The first electron miniband of a CdZnSe/ZnSe superlattice with five layers in 14 nm

At zero in-plane momentum, an electron's envelope u(z) has H = −(d/dz) p (d/dz) + V, with p = (38.1/m) meV nm² for a relative mass m. These model layers repeat without end:

layer | material | d (nm) | V (meV) | m
1 | ZnSe | 1.5 | 250 | 0.16
2 | Cd0.3Zn0.7Se | 5 | 0 | 0.14
3 | ZnSe | 2 | 250 | 0.16
4 | Cd0.3Zn0.7Se | 3.5 | 0 | 0.14
5 | Cd0.15Zn0.85Se | 2 | 120 | 0.15

Enclose miniband 1 for all Bloch vectors, in meV.

All bounds are rounded outwards (lower ones down, upper ones up). Widths, gaps and percentages come from the printed bounds.

A free (Neumann) cut lets u jump, so it can only lower the levels. A hard (Dirichlet) one forces u = 0, and can only raise them. Neither leaves any dependence on the Bloch vector. Cutting all five interfaces leaves boxes with levels V + p(jπ/d)², from j = 0 if free and j = 1 if hard. Here p ≈ 238.125, 272.14, 238.125, 272.14, 254.0 and pπ²/d² ≈ 1045, 107.4, 587.5, 219.3, 626.7. Rounded outwards, the free levels start 0, 0 and the hard ones 108, 220.

Cutting through the middles of layers 1 and 3 leaves two wells.

between layers | lowest free levels ≥ | lowest hard levels ≤
1 and 3 | 40.0, 158.4 | 62.1, 247.9
3 and 1 | 59.8 | 76.1

Sorted, these put miniband 1 in [40.0, 62.1] and miniband 2 above 59.8, which doesn't separate them.

Each level is certified by a count. A layer's solution with end values u and w gives ⟨H − E⟩ = a(u² + w²) − 2buw, where q = √(|E − V|/p), a = pq cot qd and b = pq/sin qd (hyperbolic if E < V). Adding these forms gives an exact Schur complement, a cyclic matrix in which neighbouring interfaces couple by −b (the last by +b if u is antiperiodic). So the levels below E number Σ ⌊qd/π⌋, over layers with E > V, plus that matrix's negative pivots (Wittrick–Williams).

By Floquet theory the bottom of miniband 1 is the first periodic level. At E = 47.3, with p and q unrounded in the later columns:

layer | E − V | q | qd | a | b
1 | −202.7 | 0.9226 | 1.384 | 249.141 | 117.487
2 | 47.3 | 0.4169 | 2.085 | −64.016 | 130.270
3 | −202.7 | 0.9226 | 1.845 | 230.948 | 71.196
4 | 47.3 | 0.4169 | 1.459 | 12.720 | 114.167
5 | −72.7 | 0.5350 | 1.070 | 172.129 | 105.654

From the interface before layer 1, the diagonal is 421.270, 185.125, 166.932, 243.668, 184.849 and the corner entry −105.654. These rounded entries have pivots 421, 152, 55.5, 152, 0.50, of the same signs as the exact ones, so the count is 0 + 0 = 0 and the bottom is above 47.3.

The top of miniband 1 is the first antiperiodic level. At E = 49.7:

layer | E − V | q | qd | a | b
1 | −200.3 | 0.9171 | 1.376 | 248.179 | 117.884
2 | 49.7 | 0.4273 | 2.137 | −73.879 | 137.781
3 | −200.3 | 0.9171 | 1.834 | 229.831 | 71.594
4 | 49.7 | 0.4273 | 1.496 | 8.749 | 116.628
5 | −70.3 | 0.5261 | 1.052 | 170.736 | 106.276

From the interface before layer 1, the diagonal is 418.915, 174.300, 155.952, 238.580, 179.485 and the corner entry 106.276. These rounded entries have pivots 419, 141, 21.4, −0.52, 813, of the same signs as the exact ones, so the count is 0 + 1 = 1 and the top is below 49.7.

Bisecting on the same count gives the levels for each choice of cut:

cut at | bottom ≥ | top ≤ | excess over the last row's width | time
every interface | 0 | 108 | 4457% | –
every barrier | 40.0 | 62.1 | 832% | 0.1 s
middle of layer 1 only | 42.7 | 54.6 | 402% | 58 ms on average
middle of layer 2 only | 47.2 | 66.7 | 723% | –
middle of layer 3 only | 45.52 | 53.71 | 246% | –
middle of layer 4 only | 47.29 | 49.93 | 11% | –
middle of layer 5 only | 46.48 | 49.75 | 38% | –
no cut | 47.31 | 49.68 | – | 73 ms

The free cut in layer 1 loses about 4.6 at the bottom. Adding γu² just after it and subtracting γu² just before it changes nothing in the uncut crystal, but makes the bound 45.89 at γ = 73, 47.29 at γ = 150 and −123.90 at γ = 290 meV nm. These γ are chosen from the uncut crystal's edge state, as about half, once and twice its p(du/dz)/u ≈ 146 there.

With no cut, the bottom is also at most 47.32 and the top at least 49.67, so the width lies in [2.35, 2.37]. Miniband 2 starts in [66.92, 66.93], so the gap above lies in [17.24, 17.26].